How heavy must a charge −0.9 be to bind to a one-electron ion of nuclear charge 40/41?

In atomic units and in the continuum, two distinguishable particles around a fixed centre 3 have H = p₁²/2 + p₂²/(2m) − 40/(41r₁₃) − 36/(41r₂₃) + 0.9/r₁₂. Bound m*, the infimum of the masses m for which H has a level below its continuum.

Final and intermediate bounds are rounded outwards (lower ones down, upper ones up), with their coefficients rounded in the safe direction. Gaps come from the printed bounds.

1. Projection. For m ≤ 25/27 the threshold is −800/1681, and states with particle 1 outside e^(−40r/41) have at least −200/1681 − 648m/1681 ≥ −800/1681. With P the projector on that orbital, 1/r₁₂ ≥ P/√(r² + 1.78²), where r = r₂₃, by Cauchy–Schwarz and ⟨r₁₃²⟩ = 3.151875 ≤ 1.78². So nothing binds unless particle 2 binds in −W, with rW = 0.9(40/41 − u/√(1 + u²)) and u = r/1.78. W is positive only for u < 40/9.

2. Hardy. Nothing binds if r²W ≤ 1/(8m). The slope of u²/√(1 + u²) is u(u² + 2)/(1 + u²)^(3/2), which rises until u = √2 and then stays above 1. The maximum of (40/41)u − u²/√(1 + u²) lies at or below u = 0.74, since 0.74·2.5476/1.5476^(3/2) ≥ 40/41. There it equals u²/(1 + u²)^(3/2), which increases up to √2. So it's at most 0.74²/1.5476^(3/2) ≤ 0.285, and m* ≥ 1/(8·0.9·1.78·0.285) ≥ 0.273.

3. Bargmann. Binding needs 2m∫rW₊dr > 1. The integral is 0.9·1.78·[(40/41)u − √(1 + u²)] between 0 and 40/9, or 6408/5125, so m* ≥ 1/(2·(6408/5125)) ≥ 0.399.

4. Glaser, Grosse, Martin and Thirring. Binding needs 6m²∫r³W₊²dr ≥ 1. Here ∫u(40/41 − u/√(1 + u²))₊²du = (3281/3362)·(40/9)² − (40/41)·((40/9)·(41/9) − ln(9)) − ln(41/9) ≤ 0.152, so m* ≥ 1/(0.9·1.78·√(6·0.152)) ≥ 0.653.

5. Binding at m = 1.1. The two atoms now lie at −800/1681 and −3564/8405, and E is the bottom of H's spectrum. Any state's mean energy bounds E from above. Put r₁₂ = x + y, r₁₃ = x + z, r₂₃ = y + z, with volume r₁₂r₁₃r₂₃ dx dy dz. For the weight exp(−αx − βy − γz), let Π = αβγ. In units of 1/Π³, the overlap (the integral of 1) is 2(α + β + γ)(αβ + αγ + βγ) − 4Π, and the integral of 1/r₁₂ is 2α²β² + (α + β + γ)Π. By parts, ψ = e^(−F) has ⟨p²⟩ = ⟨∇²F⟩/2. Between two exponentials with exponents a, b and a′, b′ at a particle, its p² gives (a + b)(a′ + b′) − (ab′ + a′b)(1 − cos θ), with θ the angle there, and the integral of 1 − cos θ₁ is 4α²(β + γ). Take ψ = φ + 0.9χ, with φ = exp(2r₁₂ − 6r₁₃ − 11r₂₃) and χ = exp(r₁₂ − 10r₁₃ − 4r₂₃).
φ² has (α, β, γ) = (8, 18, 34), Π = 4896 and overlap 2·60·1028 − 4·4896 = 103776. 1/r₁₂ gives 2·144² + 293760 = 335232, 1/r₁₃ gives 2·272² + 293760 = 441728 and 1/r₂₃ gives 2·612² + 293760 = 1042848.
Then p₁² gives −2·335232 + 6·441728 = 1979904 and p₂² gives −2·335232 + 11·1042848 = 10800864. The kinetic energy is (1/2)·1979904 + (5/11)·10800864 = 64893792/11 and the net attraction is −0.9·335232 + (40/41)·441728 + (36/41)·1042848 = 214207936/205.
φχ has (α, β, γ) = (13, 12, 31), Π = 4836 and overlap 2·56·931 − 4·4836 = 84928. 1/r₁₂ gives 2·156² + 270816 = 319488, 1/r₁₃ gives 2·403² + 270816 = 595634 and 1/r₂₃ gives 2·372² + 270816 = 547584. The three 1 − cos θ give 29068, 25344 and 96100.
Then p₁² gives 36·84928 + 26·29068 = 3813176 and p₂² gives 27·84928 + 19·25344 = 2774592. The kinetic energy is (1/2)·3813176 + (5/11)·2774592 = 34845428/11 and the net attraction is −0.9·319488 + (40/41)·595634 + (36/41)·547584 = 158746384/205.
χ² has (α, β, γ) = (18, 6, 28), Π = 3024 and overlap 2·52·780 − 4·3024 = 69024. 1/r₁₂ gives 2·108² + 157248 = 180576, 1/r₁₃ gives 2·504² + 157248 = 665280 and 1/r₂₃ gives 2·168² + 157248 = 213696.
Then p₁² gives −180576 + 10·665280 = 6472224 and p₂² gives −180576 + 4·213696 = 674208. The kinetic energy is (1/2)·6472224 + (5/11)·674208 = 38968272/11 and the net attraction is −0.9·180576 + (40/41)·665280 + (36/41)·213696 = 138205008/205.
Relative to φ², the other two have the weights 1.8·(408/403)³ ≈ 1.867832 and 0.81·(34/21)³ ≈ 3.437668. The sums are about 499689 for the norm, 23994500 for the kinetic energy and 4808890 for the attraction.
Multiplying the exponents by λ gives ⟨H⟩ ≤ 48.0189λ² − 9.62376λ. At λ ≈ 0.1002, E ≤ −9.62376²/(4·48.0189) ≤ −0.48218. That is below −800/1681.

Result: 0.653 ≤ m* ≤ 1.1. Relative to the mass at which the two atoms are degenerate, 100/81, the gaps are 67.0% (Hardy), 56.8% (Bargmann) and 36.2% (squared potential).

Second case. Two distinguishable particles around a fixed centre 3 have H = p₁²/2 + p₂²/(2m) − 40/(41r₁₃) − 40/(41r₂₃) + 1/r₁₂.

1. Projection. For m ≤ 3/4 the threshold is −800/1681, and states with particle 1 outside e^(−40r/41) have at least −200/1681 − 800m/1681 ≥ −800/1681. With P the projector on that orbital, 1/r₁₂ ≥ P/√(r² + 1.78²), where r = r₂₃, by Cauchy–Schwarz and ⟨r₁₃²⟩ = 3.151875 ≤ 1.78². So nothing binds unless particle 2 binds in −W, with rW = (40/41 − u/√(1 + u²)) and u = r/1.78. W is positive only for u < 40/9.

2. Hardy. Nothing binds if r²W ≤ 1/(8m). The maximum of (40/41)u − u²/√(1 + u²) lies at or below u = 0.74, since 0.74·2.5476/1.5476^(3/2) ≥ 40/41. There it equals u²/(1 + u²)^(3/2), which increases up to √2. So it's at most 0.74²/1.5476^(3/2) ≤ 0.285, and m* ≥ 1/(8·1.78·0.285) = 1250/5073 ≥ 0.246.

3. Bargmann. Binding needs 2m∫rW₊dr > 1. The integral is 1.78·[(40/41)u − √(1 + u²)] between 0 and 40/9, or 1424/1025, so m* ≥ 1/(2·(1424/1025)) = 1025/2848 ≥ 0.359.

4. Glaser, Grosse, Martin and Thirring. Binding needs 6m²∫r³W₊²dr ≥ 1. Here ∫u(40/41 − u/√(1 + u²))₊²du = (3281/3362)·(40/9)² − (40/41)·((40/9)·(41/9) − ln(9)) − ln(41/9) ≤ 0.152, so m* ≥ 1/(1.78·√(6·0.152)) ≥ 0.588.

5. Binding at m = 0.95. The two atoms now lie at −800/1681 and −760/1681, and E is the bottom of H's spectrum. Take ψ = φ + χ/2, with φ = exp(2r₁₂ − 6r₁₃ − 10r₂₃) and χ = exp(r₁₂ − 10r₁₃ − 3r₂₃).
φ² has (α, β, γ) = (8, 16, 32), Π = 4096 and overlap 2·56·896 − 4·4096 = 83968. 1/r₁₂ gives 2·128² + 229376 = 262144, 1/r₁₃ gives 2·256² + 229376 = 360448 and 1/r₂₃ gives 2·512² + 229376 = 753664.
Then p₁² gives −2·262144 + 6·360448 = 1638400 and p₂² gives −2·262144 + 10·753664 = 7012352. The kinetic energy is (1/2)·1638400 + (10/19)·7012352 = 85688320/19 and the net attraction is −262144 + (40/41)·360448 + (40/41)·753664 = 33816576/41.
φχ has (α, β, γ) = (13, 10, 29), Π = 3770 and overlap 2·52·797 − 4·3770 = 67808. 1/r₁₂ gives 2·130² + 196040 = 229840, 1/r₁₃ gives 2·377² + 196040 = 480298 and 1/r₂₃ gives 2·290² + 196040 = 364240. The three 1 − cos θ give 26364, 16800 and 77372.
Then p₁² gives 36·67808 + 26·26364 = 3126552 and p₂² gives 16·67808 + 16·16800 = 1353728. The kinetic energy is (1/2)·3126552 + (10/19)·1353728 = 43239524/19 and the net attraction is −229840 + (40/41)·480298 + (40/41)·364240 = 24358080/41.
χ² has (α, β, γ) = (18, 4, 26), Π = 1872 and overlap 2·48·644 − 4·1872 = 54336. 1/r₁₂ gives 2·72² + 89856 = 100224, 1/r₁₃ gives 2·468² + 89856 = 527904 and 1/r₂₃ gives 2·104² + 89856 = 111488.
Then p₁² gives −100224 + 10·527904 = 5178816 and p₂² gives −100224 + 3·111488 = 234240. The kinetic energy is (1/2)·5178816 + (10/19)·234240 = 51541152/19 and the net attraction is −100224 + (40/41)·527904 + (40/41)·111488 = 21466496/41.
Relative to φ², the other two have the weights (2048/1885)³ ≈ 1.282495 and (1/4)·(256/117)³ ≈ 2.618800. The sums are about 313227 for the norm, 14532600 for the kinetic energy and 2957860 for the attraction.
Multiplying the exponents by λ gives ⟨H⟩ ≤ 46.3964λ² − 9.44318λ. At λ ≈ 0.1018, E ≤ −9.44318²/(4·46.3964) ≤ −0.48049. That is below −800/1681.

Result: 0.588 ≤ m* ≤ 0.95. Relative to the mass at which the two atoms are degenerate, 1, the gaps are 70.4% (Hardy), 59.1% (Bargmann) and 36.2% (squared potential).